The ground-state spin of Fe₈ as a sulfide-bridged trigonal prism with both ends capped

Sites 1…7 are Fe³⁺ (s = 5/2); site 8 is Fe²⁺ (s = 2). H = Σ J Sᵢ·Sⱼ over 15 bonds (model values, cm⁻¹):
J = 250 on 1–2, 1–3, 1–4
J = 200 on 2–3, 2–4, 2–5, 3–4, 3–6, 4–7, 5–6, 5–7, 6–7
J = 150 on 5–8, 6–8, 7–8
Without diagonalizing, which total spin from 1/2 to 39/2 has the least energy E(S)? M is the total Sᶻ.

Bounds are rounded outwards (lower ones down, upper ones up). Differences and the percentage come from the printed bounds.

Lieb–Mattis fails on the loop 1–2–3–1, with its 3 antiferromagnetic bonds. A best collinear state turns 3, 4, 5, 8 down and frustrates 1–2, 3–4, 5–8, 6–7, for an energy −18187.5 + 2×4812.5 = −8562.5 and |M| = 1/2.

S(A) sums the spins on the sites A, and a ⊗ b → c gives the sizes of two spins and of their sum. In a coupled state Sᵢ acts as gᵢS(A) (projection theorem), with g = 1 at first. Joining A to B adds the energy K times the product S(A)·S(B), where K = Σ J gᵢgⱼ over the bonds between them:
  Align S(1,5) to 5: g = 1/2.
  Align S(3,7) to 5: g = 1/2.
  Align S(4,6) to 5: g = 1/2.
  S(3,7) with S(4,6), 5 ⊗ 5 → 1: product (2 − 30 − 30)/2 = −29, K = 4×200×(1/2)×(1/2) = 200, energy −5800; g scales by 1/2 and 1/2.
  S(3,4,6,7) with S₈, 1 ⊗ 2 → 3: product (12 − 2 − 6)/2 = 2, K = 2×150×(1/4) = 75, energy 150; g scales by (2 + 2)/12 = 1/3 and 2/3.
  S(1,5) with S₂, 5 ⊗ 5/2 → 5/2: product (8.75 − 30 − 8.75)/2 = −15, K = 250×(1/2) + 200×(1/2) = 225, energy −3375; g scales by (30 − 15)/8.75 = 12/7 and −5/7.
  S(1,2,5) with S(3,4,6,7,8), 5/2 ⊗ 3 → 1/2: product (0.75 − 8.75 − 12)/2 = −10, K = 2×250×(1/12)×(6/7) + 2×200×(−5/7)×(1/12) + 2×200×(1/12)×(6/7) + 150×(2/3)×(6/7) = 2650/21, energy −26500/21.
So min E ≤ −5800 + 150 − 3375 − 26500/21 < −10286, with S = 1/2. A matrix-product state certifies E(1/2) ≤ −10594. Any sector with a lower bound above that is out.

Split H − 800M into solvable pieces, whose minima add up to a lower bound. M′ is a piece's own M:
  200 S₂·S₅ − 200M′ is least at 5/2 ⊗ 5/2 → 0: 200×(−8.75) − 200×0 = −1750; likewise S₃·S₆ and S₄·S₇
  25 S(1,2,3)² − 125M′ is least at spin 3/2: 25×3.75 − 125×(3/2) = −93.75; likewise S(1,2,4)² and S(1,3,4)²
  25 S(5,6,7)² − 75M′ is least at spin 1/2: 25×0.75 − 75×(1/2) = −18.75
  75 S(1,2,3,4)² − 350M′ is least at spin 2: 75×6 − 350×2 = −250
  75 S(5,6,7,8)² − 525M′ is least at spin 5/2: 75×8.75 − 525×(5/2) = −656.25
Bonds in several pieces get their full J: 150 + 2×50 = 250 on 1–2; 150 + 50 = 200 on 2–3, 5–6 (and bonds equivalent by symmetry). The pieces' fields total 350 + 3×125 = 725 on 1; 350 + 200 + 2×125 = 800 on 2, 3, 4; 525 + 200 + 75 = 800 on 5, 6, 7; 525 on 8. The field missing on single spins costs at most 75×(5/2) + 275×2 = 737.5. Subtract the squares' s(s+1) terms, 7668.75. The sum is −3×1750 − 3×93.75 − 18.75 − 250 − 656.25 − 737.5 − 7668.75 = −14862.5, so at M = S, E(S) ≥ −14862.5 + 800S. That reaches −10594 at S ≈ 5.34, and excludes S ≥ 11/2.

A moment bound minimizes ⟨H⟩ requiring only ⟨O†O⟩ ≥ 0 for spin polynomials O of a given degree (at degree 3, scalars and vectors on connected sites), and that S² acts as S(S+1) in the moments used. Optimality adds two facts about a sector's lowest state: ⟨[H, Sᵢ·Sⱼ×Sₖ]⟩ = 0, and ⟨[O, [H, O]]⟩ ≥ 0 for O = Σ c Sᵢ·Sⱼ. Certified bounds on E(S) (costs are for S = 1/2), with a dash where one wasn't run:
S | multiplets | degree 1 (9 moments, <0.1 s) ≥ | degree 2 (100, <0.1 s) ≥ | + optimality (100, 0.1 s) ≥ | + degree 3 (556, 0.6 s) ≥ | trial ≤
1/2 | 4640 | −12124 | −10818 | −10791 | −10663 | −10594
3/2 | 8750 | −11980 | −10681 | −10651 | −10522 | −10440
5/2 | 11,900 | −11725 | −10437 | – | – | –
7/2 | 13,825 | −11368 | −10085 | – | – | –
9/2 | 14,455 | −10906 | −9597 | – | – | –
The spins not listed are already excluded.

Degree 1 removes none; degree 2 removes S = 5/2, 7/2 and 9/2; optimality removes none; degree 3 removes S = 3/2. E(1/2) is enclosed to 69 cm⁻¹ (0.65% of 10594). So the ground state has S = 1/2, as the collinear state suggests. The lowest level of another spin lies between −10522 + 10594 = 72 and −10440 + 10663 = 223 cm⁻¹ higher.

Uncertified, symmetrized ⟨Sᵢ·Sⱼ⟩ at S = 1/2 in the last relaxation (trial state in brackets), for one bond of each symmetry class: −3.21 (−3.25) on 1–2, −1.99 (−1.93) on 2–3, −7.47 (−7.40) on 2–5, −2.95 (−2.93) on 5–6, −1.78 (−1.78) on 5–8.